Umbrella motion of iodoarsine

Let x measure the pyramidal distortion at As in iodoarsine (SMILES [AsH2]I), as mass-weighted distance from planarity along a relaxed path, in units of 2 √u Å. In cm⁻¹, on the whole line,

H = −4.21 d²/dx² + V, V = −33800x² + 17010x⁴.

V was fitted to CCSD(T)/def2-TZVPP energies for |x| ≤ 1.1 (rms error 500 cm⁻¹); the rounded numbers define H. Bound the lowest even and odd levels, E₀ and E₁, and their difference δ. All claims are about this model, not about experiment.

Bounds, including derived ones and any figure marked "at most", are rounded outwards (lower ones down, upper ones up). Ratios and the percentage come from the printed numbers.

V has minima of −16790.7 at x = ±0.997, with harmonic quantum 1067. A tangent to V as a function of x² is an oscillator that lies under it:

V ≈ −16791.8 + 1.0813x² + 17010(x² − 0.993565)².

Dropping the last term gives E₀ ≥ −16790, from −16791.8 + √(4.21·1.0813). That falls short of the best upper bound below by 99.9% of the zero-point energy, 531.3. The tangent at x² = 0.9938 gives E₁ ≥ −16782, from −16799.7 + 3√(4.21·9.076).

Bazley and Fox keep part of what was dropped: R² ≥ RPR for any projector P. For that take

V = −28746.9 + 10426x² + 17010(x² − 1.3)².

Its oscillator has states |n⟩ at −28746.9 + 209.508(2n + 1), and R = x² − 1.3 has ⟨n|R|n⟩ = 0.01005(2n + 1) − 1.3 and ⟨n + 2|R|n⟩ = 0.01005√((n + 1)(n + 2)). The rest of V is 17010R². With P on the first N states of a given parity, only finitely many levels move. For N = 1, R|0⟩ = −1.29|0⟩ + 0.01421|2⟩, so the even block is

[−233, −312; −312, −27696],

with lowest eigenvalue at least −27700; the first unmoved even level is −26860. The smaller of the two bounds E₀, and is still below the tangent bound. Upper ends in the table are Ritz values in the same N + 1 states.

The width, and δ, are taken from the bounds on E₀ and E₁ before rounding.

N | E₀ | width of E₀ | δ | time
1 | [−27700, −1423] | 26000 | ≤ 26000 | 9 ms
15 | [−16410, −16196] | 210 | ≤ 180 | 30 ms
30 | [−16259.37397, −16259.37396] | 5.6×10⁻⁷ | ≤ 4.9×10⁻⁷ | 50 ms
45 | [−16259.37397, −16259.37396] | 1.5×10⁻¹⁵ | ≤ 1.3×10⁻¹⁵ | 80 ms
60 | [−16259.37397, −16259.37396] | 7.0×10⁻²⁴ | ≤ 6.2×10⁻²⁴ | 100 ms
75 | [−16259.37397, −16259.37396] | 6.1×10⁻³² | ≤ 5.9×10⁻³² | 200 ms
90 | [−16259.37397, −16259.37396] | 1.0×10⁻³⁹ | [9.45383×10⁻³³, 9.45385×10⁻³³] | 300 ms

The two brackets separate at N = 90. At N = 15 the lower bound on E₀ is off by at most 160 and the upper one by at most 64. The last row also gives E₂ in [−15205.399, −15205.398] and E₃ in [−15205.399, −15205.398]. Since E₀ < V(0) = 0, the ground state of iodoarsine dips at planarity; the higher eigenvalues of the last row's matrices show that exactly 38 levels lie below the barrier. The splitting is 2.8341×10⁻²² to 2.8342×10⁻²² Hz. The semiclassical estimate 1067·exp(−79.620)/√(eπ) = 9.64×10⁻³³, with the barrier integral at the harmonic level, is 1.02 times δ.

With the same V and other masses, and R chosen afresh for each:

change | kinetic coefficient | N | E₀ | δ | lower end/9.45383×10⁻³³
D for H throughout | 2.39 | 126 | [−16390.0, −16389.9] | [9.7289×10⁻⁴⁵, 9.7290×10⁻⁴⁵] | 1.03×10⁻¹²
T for H throughout | 1.71 | 135 | [−16451.6, −16451.5] | [1.3693×10⁻⁵³, 1.3694×10⁻⁵³] | 1.45×10⁻²¹

Gaps and ratios use the printed bounds unless stated. Intermediate decimals and uncertified values are each rounded from full precision. The final bounds are the row N = 90, and the worked block is the row N = 1.